Contact forces on a line: energy bounds for AABB and AAABB with masses 1 : 1

Particles on a continuous line, at zero total momentum, have H = Σpᵢ²/2mᵢ − Σgᵢⱼ δ(xᵢ − xⱼ), with ħ = 1, masses m_A = 1 and m_B = 1, and couplings g_AA = 1, g_AB = 2 and g_BB = 1. Like particles are bosons. Bound the bottom E of the spectrum of AABB and AAABB, and test its stability.

Bounds given as decimals are rounded outwards (lower ones down, upper ones up), and decimal values of ε down. Percentages come from the printed numbers.

Pairs. If the kinetic energy is shared out as Σaᵢⱼpᵢⱼ², with pᵢⱼ conjugate to xᵢ − xⱼ, each attractive pair contributes at least −g²/4a. With μ the reduced mass, the naive a = 1/[2μ(N − 1)], for N particles, drops the pairs' overall motion, and Hall and Post's a = (mᵢ + mⱼ)/(2μΣm) does not. Their optimized version also mixes spectators' momenta into each pᵢⱼ (particles are numbered alphabetically). Percentages are gaps to the best upper bound, relative to its size.
For AABB, the attractive pairs AA, AB and BB get a = (1/3, 1/3, 1/3) and E ≥ −3/4 + 4 × (−3) − 3/4 = −27/2 (91%), or a = (1/2, 1/2, 1/2) and E ≥ −1/2 + 4 × (−2) − 1/2 = −9 (27%). With p₁₂ = (p₁ − p₂)/2, p₁₃ = (p₁ − p₃)/2 − (1/24)p₂ + (1/24)p₄ and p₃₄ = (p₃ − p₄)/2, the shares can be a = (0.30165, 0.59504, 0.30165), rounded down, and E ≥ −8.380 (19%).
For AAABB, the attractive pairs AA, AB and BB get a = (1/4, 1/4, 1/4) and E ≥ 3 × (−1) + 6 × (−4) − 1 = −28 (115%), or a = (2/5, 2/5, 2/5) and E ≥ 3 × (−5/8) + 6 × (−5/2) − 5/8 = −35/2 (34%). With p₁₂ = (p₁ − p₂)/2, p₁₄ = (p₁ − p₄)/2 − (1/16)(p₂ + p₃) and p₄₅ = (p₄ − p₅)/2, the shares can be a = (0.2500, 0.4938, 0.2592), rounded down, and E ≥ −16.12 (24%).

Orderings. Cut space into the orderings of the particles, and split each contact's g into shares y and y′ for the two orderings that meet there. In one ordering, give the particles numbers u that step up by y from left to right. Completing the squares |∂ᵢΨ + 2mᵢuᵢΨ|², with Σmu shifted to 0, absorbs those shares and leaves the energy ε = −2[Σmu² − (Σmu)²/Σm], so E ≥ min ε. One choice is y = g/2. Another is Barta's, 2mᵢuᵢ = −∂ᵢ ln ψ for ψ = exp(−Σκᵢⱼ|xᵢ − xⱼ|) with κ = μg, and then ε is ψ's local energy. Mirror images are counted together.
For AABB, κ = 1/2 (AA), 1 (AB) and 1/2 (BB).
ordering | ε for y = g/2 | 2mu from ψ | its ε
AABB | −5 | −5/2, −3/2, 3/2, 5/2 | −17/2
ABAB | −10 | −5/2, −1/2, 1/2, 5/2 | −13/2
ABBA | −13/2 | −5/2, −1/2, 1/2, 5/2 | −13/2
BAAB | −13/2 | −5/2, −1/2, 1/2, 5/2 | −13/2
Halving is limited by ABAB, where u = (0, 1, 2, 3) and E ≥ −2[14 − 6²/4] = −10 (42%). Barta's choice is limited by AABB, and gives E ≥ −17/2 (20%).
For AAABB, κ = 1/2 (AA), 1 (AB) and 1/2 (BB).
ordering | ε for y = g/2 | 2mu from ψ | its ε
AAABB | −43/5 | −3, −2, −1, 5/2, 7/2 | −65/4
AABAB | −82/5 | −3, −2, 1/2, 1, 7/2 | −53/4
AABBA | −57/5 | −3, −2, 1/2, 3/2, 3 | −49/4
ABAAB | −73/5 | −3, −3/2, 0, 1, 7/2 | −49/4
ABABA | −20 | −3, −3/2, 0, 3/2, 3 | −45/4
BAAAB | −10 | −7/2, −1, 0, 1, 7/2 | −53/4
Halving is limited by ABABA, where u = (0, 1, 2, 3, 4) and E ≥ −2[30 − 10²/5] = −20 (53%). Barta's choice is limited by AAABB, and gives E ≥ −65/4 (25%).

Best shares. Maximizing min ε, with y + y′ ≥ g at each contact, is a convex problem, whose solution is rounded here. The last column compares its multipliers with the orderings' probabilities in the best one-term trial state, each rounded so that they add up to 1. For AABB:
ordering | y | ε | probability
AABB | 0.5, 1.314, 0.5 | −7.082 | 0.311 / 0.290
ABAB | 0.943, 0.686, 0.943 | −7.086 | 0.347 / 0.355
ABBA | 1.057, 0.5, 1.057 | −7.083 | 0.171 / 0.178
BAAB | 1.057, 0.5, 1.057 | −7.083 | 0.171 / 0.177
So E ≥ −7.086, and with six decimals in y, E ≥ −7.084 (0.24%, 0.05 s).
For AAABB:
ordering | y | ε | probability
AAABB | 0.5, 0.5, 1.469, 0.5 | −13.07 | 0.178 / 0.159
AABAB | 0.5, 1.1, 0.531, 1.065 | −13.07 | 0.201 / 0.197
AABBA | 0.5, 1.216, 0.5, 0.935 | −13.07 | 0.210 / 0.216
ABAAB | 0.763, 0.9, 0.5, 1.156 | −13.07 | 0.207 / 0.214
ABABA | 0.844, 0.784, 0.784, 0.844 | −13.07 | 0.110 / 0.117
BAAAB | 1.237, 0.5, 0.5, 1.237 | −13.07 | 0.094 / 0.097
So E ≥ −13.07, and with six decimals in y, E ≥ −13.068 (0.26%, 0.03 s).

Upper bounds. The state exp(−Σ c × gap between neighbours) is continuous if each rate c depends only on the two groups that the gap separates, and an ordering then has weight Π1/c, as does its mirror image.
For AABB, ψ has c = 5/2 (A|ABB), 5/2 (B|AAB), 4 (AA|BB) and 3 (AB|AB), and the weighted mean of its ε gives E ≤ −155/22. Rates (2.5, 2.5, 3.8, 3.1) give −7.060, and a sum of six such terms gives −7.067 (0.6 s).
For AAABB, ψ has c = 3 (A|AABB), 7/2 (B|AAAB), 5 (AA|ABB), 9/2 (AB|AAB) and 6 (BB|AAA), and the weighted mean of its ε gives E ≤ −12.99. Rates (3.1, 3.4, 5, 4.6, 5.7) give −13.024, and a sum of six such terms gives −13.034 (1.3 s).

Result. The same method bounds the fragments, whose energies are the break-up thresholds. For AABB, −7.084 ≤ E ≤ −7.067. The thresholds obey E(AAB) ≥ −2.873, E(ABB) ≥ −2.873, E(AB) + E(AB) ≥ −2.000 and E(BB) + E(AA) ≥ −0.500, so AABB is stable by at least 4.1. For AAABB, −13.068 ≤ E ≤ −13.034. The thresholds obey E(AABB) ≥ −7.084, E(AAAB) ≥ −5.860, E(AAB) + E(AB) ≥ −3.873 and E(ABB) + E(AA) ≥ −3.123, and the rest are no lower than the last, so AAABB is stable by at least 5.9.